Consistent marginals for the spin-(½, 3/2) XXZ chain with rhombic anisotropy

Each cell n ∈ ℤ has spins aₙ and bₙ of lengths ½ and 3/2 (ħ = 1), and

H = Σₙ [aˣₙbˣₙ + aʸₙbʸₙ + bˣₙaˣₙ₊₁ + bʸₙaʸₙ₊₁ + 3 (aᶻₙbᶻₙ + bᶻₙaᶻₙ₊₁) − 0.1 [(bˣₙ)² − (bʸₙ)²]].

Bound the ground-state energy per cell, e, by requiring a cluster's density matrix to look translation invariant.

Gaps and percentages come from the printed, rounded numbers, unless stated otherwise.

On the consecutive sites a₁, b₁, a₂, b₂ (written a₁…b₂), sharing each term equally among its copies gives

K = (1/2) (aˣ₁bˣ₁ + aʸ₁bʸ₁ + aˣ₂bˣ₂ + aʸ₂bʸ₂) + bˣ₁aˣ₂ + bʸ₁aʸ₂ + (3/2) (aᶻ₁bᶻ₁ + aᶻ₂bᶻ₂) + 3 bᶻ₁aᶻ₂ − (1/20) [(bˣ₁)² − (bʸ₁)² + (bˣ₂)² − (bʸ₂)²],

whose translates add up to H. The sectors of K begin at −4.7283 for even parity of the number of steps down from all spins up and −4.061 for odd. So e ≥ −4.7283 (bounds are verified and rounded outwards). Averaged over translations, the true state has the same reduced density matrix (marginal) on a₁b₁ and a₂b₂, and minimizing ⟨K⟩ under that condition raises the bound to −4.6745. To see what matters, each row below requires one more operator to have the same mean on all its copies in the cluster. Each was picked for its gain and simplicity, from up to 13 tried at that step.

operator | copies' means in the previous optimal density matrix | e ≥ | part of the full gain so far | lost if only this row is dropped (from unrounded values)
(bᶻₙ)² | 2.161, 2.230 | −4.7119 | 30% | 23%
aᶻₙbᶻₙ | −0.726, −0.697 | −4.6890 | 73% | 48%
aˣₙbˣₙ + aʸₙbʸₙ | −0.26, −0.13 | −4.6760 | 97% | 23%
(bˣₙ)² − (bʸₙ)² | 0.10, 0.21 | −4.6746 | 99.8% | 3%

The multipliers of these conditions add terms that cancel between translates. Rounded, they give the certificate

K′ = 0.3 (aˣ₁bˣ₁ + aʸ₁bʸ₁) + 0.7 (aˣ₂bˣ₂ + aʸ₂bʸ₂) + bˣ₁aˣ₂ + bʸ₁aʸ₂ + 3 aᶻ₂bᶻ₂ + 3 bᶻ₁aᶻ₂ − 0.1 [(bˣ₁)² − (bʸ₁)²] − 0.6 (bᶻ₁)² + 0.6 (bᶻ₂)².

The sectors of K′ begin at −4.6766 for even parity and −4.650 for odd. So e ≥ −4.6766. The last row's −4.6746 uses the multipliers before rounding, and the full −4.6745 uses all the conditions, in separate certificates.

Matrix-product states of bond dimension χ give e ≤ −4.67081 (χ = 2), −4.671007 (χ = 4) and −4.671008 (χ = 8 to 32). The best product state found has −4.504996, so the correlation energy is about 0.166012. The table's three lower bounds impose no condition, equal means for the terms of H, and equal marginals. The gap from the third to −4.671008 is given relative to the correlation energy.

best cluster tried of each length | states | no condition | terms of H | marginals | gap | time
b₁a₂b₂ | 32 | −4.701 | −4.701 | −4.701 | 18% | 0.03 s
a₁…b₂ | 64 | −4.7283 | −4.687 | −4.6745 | 2.1% | 0.04 s
b₁…b₃ | 256 | −4.687 | −4.6730 | −4.671108 | 0.060% | 0.6 s
a₁…b₃ | 512 | −4.708 | −4.67138 | −4.671077 | 0.042% | 3 s

Hence −4.671077 ≤ e ≤ −4.671008. The lower bound comes from the marginals on a₁…b₃, by a separate certificate that is not printed. On a₁…b₃, operators outside H close 81% of the gap left at −4.67138.

uncertified mean | optimum on 4 spins | on 6 | trial state
aˣₙbˣₙ + aʸₙbʸₙ | −0.171 | −0.165 | −0.165
bˣₙaˣₙ₊₁ + bʸₙaʸₙ₊₁ | −0.171 | −0.165 | −0.165
aᶻₙbᶻₙ | −0.720 | −0.722 | −0.722
bᶻₙaᶻₙ₊₁ | −0.720 | −0.722 | −0.722
(bˣₙ)² − (bʸₙ)² | 0.130 | 0.107 | 0.106
(bᶻₙ)² | 2.209 | 2.212 | 2.212

The optimum has entropy under 0.01 bits on a₁…b₂ but 1.16 on a₁b₁, a drop that no translation-invariant state can have. On a₁…b₃ the drop is 1.2 bits.

With coefficient g on O = (bˣₙ)² − (bʸₙ)², equal marginals within b₁…b₃ and freshly optimized trial states with χ ≤ 16 give:

g | e ≥ | e ≤ | product state | gap | ⟨O⟩ at the optimum | in the trial state
−0.05 | −4.667075 | −4.667014 | −4.501250 | 0.037% | 0.054 | 0.053
−0.1 | −4.671108 | −4.671008 | −4.504996 | 0.060% | 0.107 | 0.106
−0.15 | −4.67782 | −4.67765 | −4.51123 | 0.10% | 0.161 | 0.159
−0.2 | −4.68723 | −4.68693 | −4.51993 | 0.18% | 0.215 | 0.212
−0.3 | −4.71405 | −4.71329 | −4.54467 | 0.45% | 0.321 | 0.315